Classical spins with Dzyaloshinskii–Moriya and compass terms on the bcc lattice, with J₁, D₁ and K₂

The infinite bcc lattice consists of the integer points (x, y, z) with all three coordinates even or all odd, with metric R² = x² + y² + z². Each site has a classical unit vector S in three dimensions, and each pair of class 1 has the energy J₁ S·S′ + D₁ n·(S×S′) and each pair of class 2 has the energy K₂(n·S)(n·S′). For the separation (x, y, z) from S to S′, n is the shortest integer vector along it.

class | R² | example | pairs per site
1 | 3 | (0,0,0) to (1,1,1) | 4
2 | 4 | (0,0,0) to (2,0,0) | 3

Bound the ground-state energy per site, E₀, for (J₁, D₁, K₂) = (−3, 1, −1), (3, 3, −1), (−5, 6, 2) and (4, −1, −2).

Decimal bounds are rounded outwards (lower ones down, upper ones up). Gaps come from the printed bounds.

The Luttinger–Tisza method relaxes |S| = 1 on every site to ⟨|S|²⟩ = 1 on average. The energy is then a quadratic form in Fourier modes, so E₀ ≥ min λ(k), where λ is the lowest eigenvalue of Λ = ½ Σ M e^(ik·r), summed over the separations r, with M the matrix of a bond S·MS′. Here k·r = ux + vy + wz. The nonzero upper entries are
Λ(x,x) = 4J₁ cos u cos v cos w + K₂ cos 2u
Λ(x,y) = 4D₁ i cos u cos v sin w
Λ(x,z) = −4D₁ i cos u sin v cos w
Λ(y,y) = 4J₁ cos u cos v cos w + K₂ cos 2v
Λ(y,z) = 4D₁ i sin u cos v cos w
Λ(z,z) = 4J₁ cos u cos v cos w + K₂ cos 2w

Symmetric points of the zone, with some exact eigenvalues, are:
k₁ = (0°, 0°, 0°): 4J₁ + K₂ (×3)
k₂ = (180°, 0°, 0°): K₂ − 4J₁ (×3)
k₃ = (90°, 90°, 0°): −K₂ (×2), K₂
k₄ = (90°, 90°, 90°): −K₂ (×3)

For (−3, 1, −1), the largest singular value of M is √12 in class 1 and 1 in class 2, so term by term E₀ ≥ −4·√12 − 3·1 ≥ −16.86.
In floating point, λ = −13, 11, −1, 1 at the symmetric points. The least found is −13.6491, at k = (18.4°, 0°, 0°). A grid of N steps along each reciprocal period misses at most B(2π/N)²/8, where B sums bounds on Λ's second derivatives in those phases. With B = 33, the grids N = 8, 64, 8192 (refined only where needed, in interval arithmetic) have the least λ = −13.1015, −13.6444, −13.6491, and so prove E₀ ≥ −15.7, −13.685, −13.6492, in 0.6 s.
Coplanar spins, optimized in the 8-site cell with periods (1,1,1), (1,−1,1), (8,0,−8) (directions not listed), have energies per site, coupling by coupling, of (−10.2416, −1.9995, −0.8567) and E ≤ −13.0978. Coplanar spins at azimuth k·r on the site at r, with k = (0°, 0°, −18.4°), all at polar angle 90° (as whenever none is given), turning right-handedly about (0,0,1) and averaged over a common phase, have energies (−11.3865, −1.2626, −1) and E ≤ −13.6491. So −13.6492 ≤ E₀ ≤ −13.6491. Relative to the size of the upper bound, the gaps were 24% (terms) and 0.00073% (Luttinger–Tisza, all from the grid and rounding).

For (3, 3, −1), the largest singular value of M is 6 in class 1 and 1 in class 2, so term by term E₀ ≥ −4·6 − 3·1 = −27.
Here λ = 11, −13, −1, 1 at the symmetric points. The least found is −17.9706, at k = (135°, 0°, 0°). With B = 57, the grids N = 8, 64, 8192 each have the least λ = −17.97056, and so prove E₀ ≥ −22.4, −18.040, −17.9706, in 0.4 s.
Coplanar spins with k = (180°, 0°, 45°), turning right-handedly about (0,0,1) and averaged over a common phase, have energies (−8.48528, −8.48528, −1) and E ≤ −17.9705. So −17.9706 ≤ E₀ ≤ −17.9705. The gaps were 50% (terms) and 0.00056% (Luttinger–Tisza, all from the grid and rounding).

For (−5, 6, 2), the largest singular value of M is √133 in class 1 and 2 in class 2, so term by term E₀ ≥ −4·√133 − 3·2 ≥ −52.14.
Here λ = −18, 22, −2, −2 at the symmetric points. The least found is −29.2410, at k = (50.2°, 0°, 0°). With B = 108, the grids N = 8, 64, 8192 have the least λ = −29.1127, −29.2401, −29.2410, and so prove E₀ ≥ −37.5, −29.38, −29.2411, in 0.9 s.
Coplanar spins, optimized in the 7-site cell with periods (2,0,0), (0,2,0), (1,1,7) (directions not listed), have energies (−12.46980, −18.76396, 2) and E ≤ −29.2337. Coplanar spins with k = (0°, 0°, −50.2°), turning right-handedly about (0,0,1) and averaged over a common phase, have energies (−12.80219, −18.43880, 2) and E ≤ −29.2409. So −29.2411 ≤ E₀ ≤ −29.2409. The gaps were 78% (terms) and 0.00068% (Luttinger–Tisza, all from the grid and rounding).

For (4, −1, −2), the largest singular value of M is √19 in class 1 and 2 in class 2, so term by term E₀ ≥ −4·√19 − 3·2 ≥ −23.44.
Here λ = 14, −18, −2, 2 at the symmetric points. The least found is −18.4924, at k = (166°, 0°, 0°). With B = 42, the grids N = 8, 64, 8192 have the least λ = −18, −18.4828, −18.4924, and so prove E₀ ≥ −21.3, −18.534, −18.4925, in 0.4 s.
Coplanar spins, optimized in the 7-site cell with periods (2,0,0), (0,2,0), (1,1,7) (directions not listed), have energies (−14.4155, −1.7355, −2) and E ≤ −18.1510. Coplanar spins with k = (166°, 0°, 0°), turning right-handedly about (1,0,0) and averaged over a common phase, have energies (−15.5247, −0.9677, −2) and E ≤ −18.4924. So −18.4925 ≤ E₀ ≤ −18.4924. The gaps were 27% (terms) and 0.00054% (Luttinger–Tisza, all from the grid and rounding).